Quantum Max Cut on a graph with 6 vertices and 10 edges

On 6 qubits, hᵢⱼ = (1 − SWAPᵢⱼ)/2 projects on a singlet. Bound the top eigenvalue λ of Σ hᵢⱼ over the 10 edges 1–2, 1–4, 1–6, 2–3, 2–5, 3–4, 3–5, 3–6, 4–5, 5–6.

Bounds are rounded outwards (lower ones down, upper ones up). Percentages come from the printed bounds, and the share of λ that the matching achieves is rounded down.

Any state's score bounds λ from below. A maximum cut, {1,3,5} | {2,4,6}, misses 3–5, and scores 9/2 as a product state. Singlets on the matching 1–6, 2–5, 3–4 leave 1/4 on the other edges, and score 3 + 7/4 = 4.75.

From above, a star of d edges has Σh ≤ (d+1)/2, so the positive parts of 2⟨h⟩ − 1 form a fractional matching. Its dual, yᵢ + yⱼ ≥ 1 with y = 1/2 on every vertex, gives λ ≤ (10 + 3)/2 = 6.5.

Squares of Hermitian operators are nonnegative, and expand by h² = h and {hᵢⱼ, hᵢₖ} = (hᵢⱼ + hᵢₖ − hⱼₖ)/2. Images are under the 12 symmetries generated by (4 6), (3 5) and (2 4).
  (2 − (h₁₂ + h₁₄ + h₁₆))² = 4 − 2(h₁₂ + h₁₄ + h₁₆) − 0.5(h₂₄ + h₂₆ + h₄₆), weight 1
  (2 − (h₂₃ + h₃₄ + h₃₅ + h₃₆))² = 4 − 1.5(h₂₃ + h₃₄ + h₃₅ + h₃₆) − 0.5(h₂₄ + h₂₅ + h₂₆ + h₄₅ + h₄₆ + h₅₆), weight 1, 2 images
The weighted sum is ≥ 0, with constant 4 + 2×4 = 12. Dropping non-edges, each coefficient of −h should reach 2:
  1–2, 1–4, 1–6: 2
  2–3, 2–5, 3–4, 3–6, 4–5, 5–6: 1.5 + 0.5 = 2
  3–5: 2×1.5 = 3
So λ ≤ 12/2 = 6.

An eigenstate of total spin 0 attains this, so λ = 6 exactly, and the stars are 8.3% off. At level k of a hierarchy, a semidefinite program finds the best sum of squares of degree-k polynomials in Paulis or swaps:
  Pauli level 1 (5 moments): λ ≤ 8.5001, 42% off
  swap level 1 (13 moments): λ ≤ 6.00001, <0.001% off

Total spin 3 scores 0. For each lower total spin S, the top eigenvalue, and its bound from swap level 1 with ⟨hS²⟩ = S(S+1)⟨h⟩ imposed:
  S = 2, irrep [5,1], dimension 6 − 1 = 5: 3; bound 3.001
  S = 1, irrep [4,2], dimension 15 − 6 = 9: 5; bound 5.001
  S = 0, irrep [3,3], dimension 20 − 15 = 5: 6; bound 6.001
Only S = 0 has a bound reaching λ.

By the printed squares alone, the matching achieves 4.75/6 ≥ 79.1% of λ.